8 to 53 fermions held together by a power-law potential

N identical fermions move in the three-dimensional continuum at zero total momentum, with H = Σpᵢ²/2m + Σv(rᵢⱼ) over all pairs and v(r) = r^(3/2). Units are ħ = m = 1. They have three spin states. Bound the bottom E of the spectrum when these hold 3 + 3 + 2, 7 + 4 + 4 or 20 + 19 + 14 particles.

Bounds are rounded outwards (lower ones down, upper ones up), with each boson energy in the summary rounded up. Gaps come from the printed numbers.

Pairs. At zero total momentum H is the sum over pairs of ap² + v with a = 2/N (Hall–Post), so an even pair is above that operator's lowest even level, and an odd pair above its lowest odd one. Even pairs outnumber odd ones by at most Σ(column − row) over the Young diagram whose columns are the spin populations.
Stars. H is also half the sum, over each choice of a central particle, of the others moving independently around it in ap² + v with a = 1/(N − 1) (Lévy-Leblond). They must fill its levels by Pauli's rule. Let Fₙ be the sum of the lowest n states; labels such as 1p count the levels within a partial wave. A spin state with n particles then contributes [(N − n)Fₙ + nFₙ₋₁]/2.
Upper bounds come from determinants of oscillator orbitals, the lowest being exp(−r²/2s), filled in the order x, y, z, xx, xy, xz, yy, …. With Q quanta, their internal kinetic energy is (Q + (3/2)(N − 1))/2s, and their potential energy is a sum of Talmi integrals Iₖ, the means of v in the densities r²ᵏ exp(−r²/2s). As v is concave in r², any tangent α + λr² lies above it, and that solvable problem bounds E from the same side (envelope theory).

N = 3 + 3 + 2. At a = 1/4 the even and odd levels are at least 1.494 and 2.346. The diagram gives 0, so at least 14 of the 28 pairs are odd, and E ≥ 14 × 1.494 + 14 × 2.346 ≥ 53.76. At a = 1/7 the lowest states are at or above 1.176 (1s) and 1.846 (1p ×3), so E ≥ 5 F₃ + 6 F₂ + F₁ = 5 × 4.868 + 6 × 3.022 + 1 × 1.176 ≥ 43.64. The determinant has Q = 5 and ⟨H⟩ = 7.75/s + 12I₀ + 12I₁ + 4I₂. At s = 0.308, I₀, I₁, … ≈ 0.88894, 1.3334, 1.7334, so ⟨H⟩ ≈ 25.162 + 33.602 and E ≤ 58.77. The tangent at r = 1.15 has α ≈ 0.3083 and λ ≈ 0.6994, so E ≤ 28α + 15.5√(16λ) ≤ 60.49.

N = 7 + 4 + 4. At a = 2/15 the even and odd levels are at least 1.141 and 1.792. The diagram gives −21, so at least 63 of the 105 pairs are odd, and E ≥ 42 × 1.141 + 63 × 1.792 ≥ 160.8. At a = 1/14 the lowest states are at or above 0.873 (1s), 1.371 (1p ×3), 1.802 (2s) and 1.841 (1d ×5), so E ≥ 4 F₇ + 3.5 F₆ + 11 F₄ + 4 F₃ = 4 × 10.470 + 3.5 × 8.629 + 11 × 4.986 + 4 × 3.615 ≥ 141.3. The determinant has Q = 15 and ⟨H⟩ = 18/s + (241/8)I₀ + (105/2)I₁ + (57/8)I₂ + (61/4)I₃. At s = 0.219, I₀, I₁, … ≈ 0.68832, 1.0325, 1.3422, 1.6298, so ⟨H⟩ ≈ 82.2 + 109.4 and E ≤ 191.6. The tangent at r = 1.05 has α ≈ 0.2690 and λ ≈ 0.7319, so E ≤ 105α + 36√(30λ) ≤ 197.0.

N = 20 + 19 + 14. At a = 2/53 the even and odd levels are at least 0.664 and 1.043. The diagram gives −405, so on average at least 891.5 of the 1378 pairs are odd, and E ≥ 486.5 × 0.664 + 891.5 × 1.043 ≥ 1252. At a = 1/52 the lowest states are at or above 0.498 (1s), 0.781 (1p ×3), 1.027 (2s), 1.049 (1d ×5), 1.281 (2p ×3) and 1.305 (1f ×7), so E ≥ 16.5 F₂₀ + 27 F₁₉ + 9.5 F₁₈ + 19.5 F₁₄ + 7 F₁₃ = 16.5 × 22.091 + 27 × 20.786 + 9.5 × 19.481 + 19.5 × 14.261 + 7 × 12.956 ≥ 1479. The determinant has Q = 114 and ⟨H⟩ ≈ 96/s + 5882 s^(3/4). At s = 0.112, ⟨H⟩ ≈ 857 + 1139 and E ≤ 1996. The tangent at r = 0.898 has α ≈ 0.2127 and λ ≈ 0.7914, so E ≤ 1378α + 192√(106λ) ≤ 2052.

Summary. The first bound puts every pair in the even level. The gap is between the best lower bound and the upper one, relative to the trial state's kinetic energy.
N | no Pauli rule | parity | stars | upper bound | gap
3 + 3 + 2 | 41.83 | 53.76 | 43.64 | 58.77 | 20% (parity)
7 + 4 + 4 | 119.8 | 160.8 | 141.3 | 191.6 | 37% (parity)
20 + 19 + 14 | 914 | 1252 | 1479 | 1996 | 60% (stars)
Subtracting the energy of a Gaussian state of as many bosons proves that antisymmetry costs at least 53.76 − 41.90 = 11.86 for N = 8, 160.8 − 120.0 = 40.8 for N = 15 and 1479 − 917 = 562 for N = 53.